Density-matrix bounds for HBeSH as S–Be–H1 bends, (4e, 4o)

The model geometry is planar Cs, with these bond lengths in Å: Be–S 1.92; Be–H1 1.33; S–H2 1.35. Angles: S–Be–H1 180°, H2–S–Be 92°. From there the angle S–Be–H1 is set to θ = 90°, 105°, 120°, 135°, 150°, 165° and 180°, the two arms turning rigidly in the molecular plane, so that the dihedral H2–S–Be–H1 is 0°. At each point H is the Coulomb Hamiltonian of 4 electrons in the 4 natural orbitals of a ¹A′ CASSCF/cc-pVDZ solution, with 9 inner orbitals (8 a′, 1 a″) kept full. This finite model is defined by its integrals in double precision, and its lower bounds say nothing about the continuum.

Orbitals at 165° (Cs labels; main atomic weights; outer means beyond the valence shells):
1 (a″): S 3pπ
2 (a′): on S; S 3p 83%
3 (a′): partly outer
4 (a″): partly outer S d

E(θ) is H's lowest singlet eigenvalue, in millihartree (mEh) from −413.365 hartree. The correlation energy will mean its depth below the restricted Hartree–Fock solution of H that is reached from Φ, the closed-shell determinant of these orbitals with most weight in that state. How do the lower bounds hold up along this path, and do MP2 or coupled cluster fall below them?

Energy bounds are rounded outwards (lower ones down, upper ones up), and MP2, CCSD and CCSD(T) energies towards E. The bounds' gaps, and the percentages that follow, come from the printed numbers.

⟨H⟩ is linear in the one- and two-electron density matrices (the moments), so its minimum under conditions that every state obeys is a lower bound, here certified in interval arithmetic. The minimizing moments are called the optimum. With annihilators a, occupations n = a†a and their total N, ⟨B†B⟩ ≥ 0 for any linear combination B of monomials aa (D), a†a† (Q) or a†a (G). For aaa (T1) or a†aa (T2), the three-electron terms cancel in ⟨B†B + BB†⟩ ≥ 0. The moments are spin-invariant, and obey the sum rules ⟨X(N − 4)⟩ = ⟨XS_z⟩ = 0 for X = 1 or a†a.

Full CI gives the trial state Ψ (¹A′), which is numerically exact, so the gaps below are the lower bounds' own slack.
θ | natural occupations | weight of Φ | correlation energy | E ≤
90° | 1.98 1.98 0.02 0.02 | 0.98 | 28.6 | 50.574
105° | 1.98 1.98 0.02 0.02 | 0.98 | 28.6 | 20.444
120° | 1.98 1.98 0.02 0.02 | 0.98 | 28.6 | 0.047
135° | 1.98 1.98 0.02 0.02 | 0.98 | 28.7 | −14.033
150° | 1.98 1.98 0.02 0.02 | 0.98 | 28.8 | −23.459
165° | 1.98 1.98 0.02 0.02 | 0.98 | 28.9 | −28.969
180° | 1.98 1.98 0.02 0.02 | 0.98 | 29.1 | −30.855

Lower bounds, with each gap as a share of the correlation energy:
θ | DQ | DQG | DQG+T1 | DQG+T1+T2
90° | −14.1 (226%) | 50.099 (1.7%) | 50.463 (0.39%) | 50.564 (0.035%)
105° | −44.1 (226%) | 19.966 (1.7%) | 20.337 (0.37%) | 20.435 (0.031%)
120° | −64.4 (225%) | −0.434 (1.7%) | −0.058 (0.37%) | 0.039 (0.028%)
135° | −78.5 (225%) | −14.522 (1.7%) | −14.139 (0.37%) | −14.041 (0.028%)
150° | −88.1 (224%) | −23.958 (1.7%) | −23.567 (0.38%) | −23.466 (0.024%)
165° | −93.8 (224%) | −29.483 (1.8%) | −29.081 (0.39%) | −28.975 (0.021%)
180° | −95.9 (224%) | −31.387 (1.8%) | −30.972 (0.40%) | −30.860 (0.017%)
mean seconds | 0.01 | 0.03 | 0.03 | 0.07

Next is the DQG optimum, uncertified. An eigenvalue is the least value of a condition's mean square over B with coefficients of norm 1 (– if above −10⁻⁵).
θ | DQG gap | largest difference from Ψ's occupations | T1 eigenvalue | T2 eigenvalue | gap closed by T1
90° | 0.475 | 0.0012 | −0.0029 | −0.0048 | 77%
105° | 0.478 | 0.0012 | −0.0027 | −0.0046 | 78%
120° | 0.481 | 0.0012 | −0.0026 | −0.0044 | 78%
135° | 0.489 | 0.0013 | −0.0026 | −0.0044 | 78%
150° | 0.499 | 0.0014 | −0.0027 | −0.0046 | 78%
165° | 0.514 | 0.0015 | −0.0027 | −0.0046 | 78%
180° | 0.532 | 0.0017 | −0.0027 | −0.0046 | 78%

At 90°, Ψ has the leading weights |2200⟩ 0.980, |1111⟩ 0.0080, |2002⟩ 0.0045 (digits are occupations of that point's natural orbitals, in order). The DQG optimum violates T1, for example on orbitals 1 [S 3pπ], 2 [on S], 3 [partly outer S d] and 4 [partly outer]. Take B₁ = a₄↑a₃↑a₂↓ and B₂ = a₃↓a₃↑a₁↑ (braces are anticommutators).
rounded mean of | Ψ | DQG
{B₁†, B₁} = n₂↓n₃↑n₄↑ + (1−n₂↓)(1−n₃↑)(1−n₄↑) = 1 − n₂↓ − n₃↑ − n₄↑ + n₂↓n₃↑ + n₂↓n₄↑ + n₃↑n₄↑ | 0.0049 | 0.0049
{B₂†, B₂} = n₁↑n₃↑n₃↓ + (1−n₁↑)(1−n₃↑)(1−n₃↓) | 0.0037 | 0.0015
{B₁†, B₂} = [n₃↑ + (1−n₃↑)]a†₂↓a†₄↑a₃↓a₁↑ = a†₂↓a†₄↑a₃↓a₁↑ | −0.0041 | −0.0051
In the last column the cross term's size exceeds the Cauchy–Schwarz limit √(0.0049×0.0015) = 0.0027. For B = B₁ + B₂, ⟨B†B + BB†⟩ = 0.0049 + 0.0015 − 2×0.0051 = −0.0038, against 0.0004 in Ψ. Alone, this 2×2 block gives E ≥ 50.238, closing 29% of the gap.

At 165°, Ψ has the leading weights |2200⟩ 0.981, |1111⟩ 0.0078, |2020⟩ 0.0048. The DQG optimum violates T1, for example on orbitals 2 [on S], 3 [partly outer] and 4 [partly outer S d]. Take B₁ = a₄↓a₄↑a₂↑ and B₂ = a₃↓a₃↑a₂↑.
rounded mean of | Ψ | DQG
{B₁†, B₁} = n₂↑n₄↑n₄↓ + (1−n₂↑)(1−n₄↑)(1−n₄↓) = 1 − n₂↑ − n₄↑ − n₄↓ + n₂↑n₄↑ + n₂↑n₄↓ + n₄↑n₄↓ | 0.0078 | 0.0061
{B₂†, B₂} = n₂↑n₃↑n₃↓ + (1−n₂↑)(1−n₃↑)(1−n₃↓) | 0.0036 | 0.0017
{B₁†, B₂} = [n₂↑ + (1−n₂↑)]a†₄↑a†₄↓a₃↓a₃↑ = a†₄↑a†₄↓a₃↓a₃↑ | 0.0052 | 0.0055
In the last column the cross term's size exceeds the Cauchy–Schwarz limit √(0.0061×0.0017) = 0.0032. For B = B₁ − B₂, ⟨B†B + BB†⟩ = 0.0061 + 0.0017 − 2×0.0055 = −0.0032, against 0.0010 in Ψ. Alone, this 2×2 block gives E ≥ −29.459, closing 4.7% of the gap.

At 180°, where the DQG gap is largest in mEh, Ψ has the leading weights |2200⟩ 0.980, |1111⟩ 0.0079, |2020⟩ 0.0050. The DQG optimum violates T1, for example on orbitals 2 [on S], 3 [partly outer] and 4 [partly outer S d]. Take B₁ = a₄↓a₄↑a₂↑ and B₂ = a₃↓a₃↑a₂↑.
rounded mean of | Ψ | DQG
{B₁†, B₁} = n₂↑n₄↑n₄↓ + (1−n₂↑)(1−n₄↑)(1−n₄↓) = 1 − n₂↑ − n₄↑ − n₄↓ + n₂↑n₄↑ + n₂↑n₄↓ + n₄↑n₄↓ | 0.0080 | 0.0066
{B₂†, B₂} = n₂↑n₃↑n₃↓ + (1−n₂↑)(1−n₃↑)(1−n₃↓) | 0.0035 | 0.0017
{B₁†, B₂} = [n₂↑ + (1−n₂↑)]a†₄↑a†₄↓a₃↓a₃↑ = a†₄↑a†₄↓a₃↓a₃↑ | 0.0053 | 0.0056
For B = B₁ − B₂, the last column gives ⟨B†B + BB†⟩ = 0.0066 + 0.0017 − 2×0.0056 = −0.0029, against 0.0009 in Ψ. Alone, this 2×2 block gives E ≥ −31.362, closing 4.7% of the gap.

MP2, CCSD (iterated from the CISD amplitudes) and CCSD(T) are floating-point values for the same H, on the restricted Hartree–Fock solution that Φ relaxes to.
θ | HOMO–LUMO gap (hartree) | MP2 | CCSD | CCSD(T)
90° | 0.85 | 56.6 | 50.615 | 50.615
105° | 0.87 | 26.4 | 20.484 | 20.484
120° | 0.87 | 6.0 | 0.087 | 0.087
135° | 0.88 | −8.1 | −13.994 | −13.994
150° | 0.88 | −17.5 | −23.419 | −23.419
165° | 0.88 | −23.0 | −28.928 | −28.928
180° | 0.88 | −24.8 | −30.813 | −30.814
All the values shown lie above the upper bounds, and so above E.

One point's lower bound and another's upper bound enclose E(90°) − E(180°), which the trial energies put at 81.429.
conditions | at least | at most | width over that
DQG | 50.099 − (−30.855) = 80.954 | 50.574 − (−31.387) = 81.961 | 1.2%
DQG+T1 | 50.463 − (−30.855) = 81.318 | 50.574 − (−30.972) = 81.546 | 0.28%
DQG+T1+T2 | 50.564 − (−30.855) = 81.419 | 50.574 − (−30.860) = 81.434 | 0.018%
DQG proves that 180° is the lowest of these points in this orbital space, whereas DQ cannot rule out 105°, 120°, 135°, 150° or 165°.